Temple's bound for HeH₅⁶⁺ as a hexagon

Nuclei 1–6, of charges 1, 1, 1, 1, 1, 2, are fixed in order around a regular hexagon of side 2 about the origin of the xy plane, with 1 on the x axis. An electron in ℝ³, at distances r₁, …, r₆ from them, has H = −½Δ − 1/r₁ − … − 1/r₅ − 2/r₆ in atomic units. We enclose its ground energy E from a trial function's mean ⟨H⟩ and variance σ².

Bounds are rounded outwards (lower ones down, upper ones up), and gaps come from the printed numbers. Each basis's ⟨H⟩ and Eckart's numerator are rounded up, and ρ and Eckart's denominator down.

The point group C₂v makes the sites within {1,5} and {2,4} equivalent. The distances, which the sums use unrounded, are
site | to 1 | to 2 | to 3 | to 4 | to 5 | to 6 | others' charge/distance, summed | ⟨H⟩ in its 1s orbital
1 | 0 | 2 | 3.46 | 4 | 3.46 | 2 | 2.33 | −2.74
2 | 2 | 0 | 2 | 3.46 | 4 | 3.46 | 2.12 | −2.56
3 | 3.46 | 2 | 0 | 2 | 3.46 | 4 | 2.08 | −2.52
6 | 2 | 3.46 | 4 | 3.46 | 2 | 0 | 1.83 | −3.83

The ground state has no node, so the group leaves it unchanged, and all trial functions below are invariant too. If ρ is at most the next level of that symmetry, then ⟨(H−E)(H−ρ)⟩ ≥ 0, so E ≥ ⟨H⟩ − σ²/(ρ − ⟨H⟩) once ⟨H⟩ < ρ. Birman–Schwinger with N Sturmian shells on each of the 6 sites and a bounded tail certifies these floors under the first three such levels:
N | lowest | second | third | time
2 | −6.73 | −4.58 | −4.52 | 20 ms
4 | −4.64 | −3.13 | −2.84 | 20 ms
6 | −4.12 | −2.99 | −2.58 | 60 ms
8 | −3.98 | −2.95 | −2.53 | 0.1 s
12 | −3.90 | −2.94 | −2.50 | 1.4 s
13 | −3.892 | −2.933 | −2.495 | 2.6 s
So take ρ = −2.94.

As a first trial function u, add up
3e^(−0.4r₆²) + 10e^(−3r₆²).
With T = −½Δ and V = T − H, normalized u has ⟨T⟩ = 1.668, ⟨V⟩ = 5.374, ‖Tu‖² = 8.81, 2⟨Tu,Vu⟩ = 29.72 and ⟨V²⟩ = 39.44. So ⟨H⟩ is in [−3.706, −3.705] and σ² = ‖Hu‖² − ⟨H⟩² ≈ 8.81 − 29.72 + 39.44 − 13.73, from unrounded integrals, is at most 4.81, which gives E ≥ −3.706 − 4.81/0.765 ≥ −10.00.

Now give each site Gaussians with exponents 0.08×2.5ʲ, j = 0–31 for s, 1–10 for p, 1–6 for d and 2–4 for f, and keep their combinations of that symmetry; the interval integrals take 9.1 s. Temple uses the Ritz vector, and Lehmann's bound is Temple's maximized over the basis, which grows in j or in angular momentum, whichever gives the smaller σ². The split is the percentage of σ² within 0.06 of a site, from 0.06 to 0.6, and beyond 0.6 (uncertified).
basis | size | ⟨H⟩ | σ² ≤ | split | Temple | Lehmann | its gap/(−E)
s, j≤3 | 16 | −3.632 | 3.73 | 36/54/10 | −9.03 | −7.03 | 88%
s, j≤6 | 28 | −3.834 | 3.08 | 84/14/2 | −7.28 | −5.79 | 51%
s, j≤10 | 44 | −3.840 | 0.669 | 91/2/7 | −4.59 | −4.46 | 16%
s, j≤15 | 64 | −3.840 | 0.118 | 55/7/38 | −3.98 | −3.97 | 3.4%
s, j≤20 | 84 | −3.8408 | 0.0588 | 12/13/75 | −3.907 | −3.899 | 1.5%
sp, j≤20 | 144 | −3.8620 | 0.0116 | 57/5/38 | −3.875 | −3.874 | 0.31%
sp, j≤25 | 164 | −3.86209 | 0.00567 | 13/9/78 | −3.8683 | −3.8670 | 0.13%
spd, j≤25 | 224 | −3.86304 | 0.00115 | 58/5/37 | −3.8643 | −3.8642 | 0.030%
spd, j≤31 | 248 | −3.863049 | 0.000540 | 12/11/77 | −3.86364 | −3.86354 | 0.013%
spdf, j≤31 | 284 | −3.863098 | 0.000124 | 37/11/52 | −3.86324 | −3.86322 | 0.0032%
In the last row Temple's bound is 0.000124/0.923 ≈ 0.00013 under ⟨H⟩, and beats the Sturmian floor −3.892.

Raising the top exponent from 763 to 74506 divides σ² by 5.7 and lifts Temple's bound by 0.61, while the unrounded ⟨H⟩ moves by 3×10⁻⁵. A missing cusp costs variance in proportion to (charge × ψ)² at the site. The best ψ has |ψ| = 0.10 at {1,5}, |ψ| = 0.014 at {2,4}, |ψ| = 0.0064 at {3} and |ψ| = 1.5 at {6}, which, counting every site, predicts shares of <1%, <1%, <1% and 100%; within 0.06 of the sites, the row s, j≤10 has <1%, <1%, <1% and 100%. In the row s, j≤6, Lehmann's vector cuts Temple's error, measured from −3.863098, 1.8-fold although only 69% of it is the wanted state; 20% is the last row's second Ritz state, at −2.93.

Leaving out some of the 284 functions moves the two unrounded bounds as follows:
left out | ⟨H⟩ rises by | Lehmann falls by
j>10 | 3.0×10⁻⁵ | 0.25
exponents up to 0.2 | 5.9×10⁻⁵ | 0.00017
p | 0.0043 | 0.0092
d | 0.00075 | 0.0025
f | 4.9×10⁻⁵ | 0.00032
those on {1,5} | 0.0024 | 0.0041
those on {2,4} | 4.2×10⁻⁵ | 5.0×10⁻⁵
those on {3} | 4.1×10⁻⁶ | 7.7×10⁻⁶
those on {6} | 0.41 | 0.28

The second level's floor from N = 2, −4.58, is under E itself and can't serve as ρ. With ρ = −3.13 from N = 4, Temple's last gap would be 0.00017 in place of 0.00013. Lehmann's method with two levels under ρ = −2.5 gives E ≥ −3.86318. Its floor for the second level of this symmetry, with the second Ritz value, puts that level in [−2.92714, −2.92626], which is [0.93595, 0.93692] above E. By Eckart's inequality, at most (⟨H⟩ − E)/(ρ − E) ≤ 8.2×10⁻⁵/0.923 ≤ 8.9×10⁻⁵ of the last Ritz vector's squared norm lies outside the true state. Altogether −3.86318 ≤ E ≤ −3.863098.